Cluster expansion of a lattice gas on the rectangular lattice: how to share the energy among clusters

The infinite rectangular lattice consists of the integer points (x, y), with metric R² = x² + 2y². Each site has an occupation n = 0 or 1, and H = Σ V nᵢnⱼ + Σ W nᵢnⱼnₖ + Σ Y nᵢnⱼnₖnₗ − Σ μ nᵢ, counting each pair once, with couplings labelled by symmetry class. W acts on every image of the right triangle (0,0), (1,0), (0,1) (4 per site). Y acts on every image of the rectangle (0,0), (1,0), (0,1), (1,1) (1 per site).

class | R² | example | pairs per site
1 | 1 | (0,0) to (1,0) | 1
2 | 2 | (0,0) to (0,1) | 1
3 | 3 | (0,0) to (1,1) | 2

Bound the ground-state energy per site, E₀, for (V₁, V₂, V₃, W, Y, μ) = (3, 1, 1, −1, −1, 1), (10, 4, 2, −2, −1, 11) and (−8, 6, 1, 2, −1, 9).

With spatial averages θ = ⟨n⟩, P = ⟨nᵢnⱼ⟩, T = ⟨nᵢnⱼnₖ⟩ and U = ⟨nᵢnⱼnₖnₗ⟩, the energy per site is E = V₁P₁ + V₂P₂ + 2V₃P₃ + 4WT + YU − μθ. If a cluster's energy ε averages to E over its symmetry images, then E₀ ≥ min ε. Equal shares divide each coefficient by the number of such terms in the cluster. Optimized shares, from a linear program, move weight between terms that are congruent under the lattice's symmetries. Consistent marginals also allow differences of congruent products that are not in H, which average to zero too. Every bound is checked exactly on all states. The clusters need not be nested, and a site's letter also stands for its value.

sites | cluster | terms in θ, P₁, P₂, P₃, T, U | states up to symmetry
4 | a (0,0), b (1,0), c (0,1), d (1,1) | 4, 2, 2, 2, 4, 1 | 7
6 | a (0,0), b (1,0), c (2,0), d (0,1), e (1,1), f (2,1) | 6, 4, 3, 4, 8, 2 | 24
8 | a (0,−1), b (1,−1), c (−1,0), d (0,0), e (1,0), f (2,0), g (0,1), k (1,1) | 8, 5, 4, 8, 12, 2 | 88
9 | a (0,0), b (1,0), c (2,0), d (0,1), e (1,1), f (2,1), g (0,2), k (1,2), l (2,2) | 9, 6, 6, 8, 16, 4 | 168
12 | a (0,−1), b (1,−1), c (2,−1), d (0,0), e (1,0), f (2,0), g (0,1), k (1,1), l (2,1), m (0,2), o (1,2), p (2,2) | 12, 8, 9, 12, 24, 6 | 1120

The 4-site cluster can be checked by hand. The table below lists its states up to symmetry, with their sums of the terms in θ, P₁, P₂, P₃, T, U, and their energies.
For (3, 1, 1, −1, −1, 1), equal shares for (θ, P₁, P₂, P₃, T, U) are (−1/4, 3/2, 1/2, 1, −1, −1), which gives ε₁ ≥ −1/4.
For (10, 4, 2, −2, −1, 11), equal shares are (−11/4, 5, 2, 2, −2, −1), which gives ε₂ ≥ −7/2.
For (−8, 6, 1, 2, −1, 9), equal shares are (−9/4, −4, 3, 1, 2, −1), which gives ε₃ ≥ −17/2.

abcd | sums of its terms | 4ε₁ | 4ε₂ | 4ε₃
0000 | 0, 0, 0, 0, 0, 0 | 0 | 0 | 0
0001 | 1, 0, 0, 0, 0, 0 | −1 | −11 | −9
0011 | 2, 1, 0, 0, 0, 0 | 4 | −2 | −34
0101 | 2, 0, 1, 0, 0, 0 | 0 | −14 | −6
0110 | 2, 0, 0, 1, 0, 0 | 2 | −14 | −14
0111 | 3, 1, 1, 1, 1, 0 | 5 | −5 | −19
1111 | 4, 2, 2, 2, 4, 1 | 0 | −8 | −8

For (3, 1, 1, −1, −1, 1), take particles only where 2x + y ≡ 0 mod 4 (4-site cell). Its moments (θ, P₁, P₂, P₃, T, U) are (1/4, 0, 0, 0, 0, 0), so E₀ ≤ −1/4. The table gives a lowest state of each cluster under equal shares, and its lower bounds. Gaps, in brackets, are relative to the ordering energy (a uniformly random configuration’s energy minus this one’s), 7/16 + 1/4 = 11/16. Consistent marginals gain nothing over optimized shares on these clusters. An entry “same” repeats the bound to its left.

sites | lowest state | equal | optimized
4 | 0001 | −1/4 | same
6 | 000101 | −1/3 (12%) | −1/4
8 | 11011011 | −37/60 (53%) | −1/4
9 | 101000101 | −4/9 (28%) | −1/4
12 | 000101000101 | −1/3 (12%) | −1/4

So E₀ = −1/4. On 6 sites equal shares pick 000101, which, averaged over the cluster's symmetries, gives ⟨b⟩ = 0 but ⟨a⟩ = 1/2, although these are congruent.

For (10, 4, 2, −2, −1, 11), take particles only where x + y ≡ 0 mod 2 (2-site cell). Its moments are (1/2, 0, 0, 1/2, 0, 0), so E₀ ≤ −7/2. Gaps, in brackets, are relative to the ordering energy, −33/16 + 7/2 = 23/16. Consistent marginals gain nothing over optimized shares on these clusters.

sites | lowest state | equal | optimized
4 | 0101 | −7/2 | same
6 | 101101 | −14/3 (81%) | −7/2
8 | 01100101 | −9/2 (70%) | −7/2
9 | 101000101 | −44/9 (97%) | −7/2
12 | 101101101101 | −14/3 (81%) | −7/2

So E₀ = −7/2.

For (−8, 6, 1, 2, −1, 9), take particles only where y ≡ 0 mod 2 (2-site cell). Its moments are (1/2, 1/2, 0, 0, 0, 0), so E₀ ≤ −17/2. Gaps, in brackets, are relative to the ordering energy, −57/16 + 17/2 = 79/16. Consistent marginals gain nothing over optimized shares on these clusters.

sites | lowest state | equal | optimized
4 | 0011 | −17/2 | same
6 | 000111 | −17/2 | same
8 | 00111100 | −93/10 (16%) | −17/2
9 | 111000111 | −34/3 (57%) | −17/2
12 | 000111000111 | −17/2 | same

So E₀ = −17/2. On 8 sites equal shares pick 00111100, which gives ⟨c⟩ = 1 but ⟨a⟩ = 0.

The linear programs for the two largest clusters took 0.07 s on 9 sites and 0.6 s on 12 sites.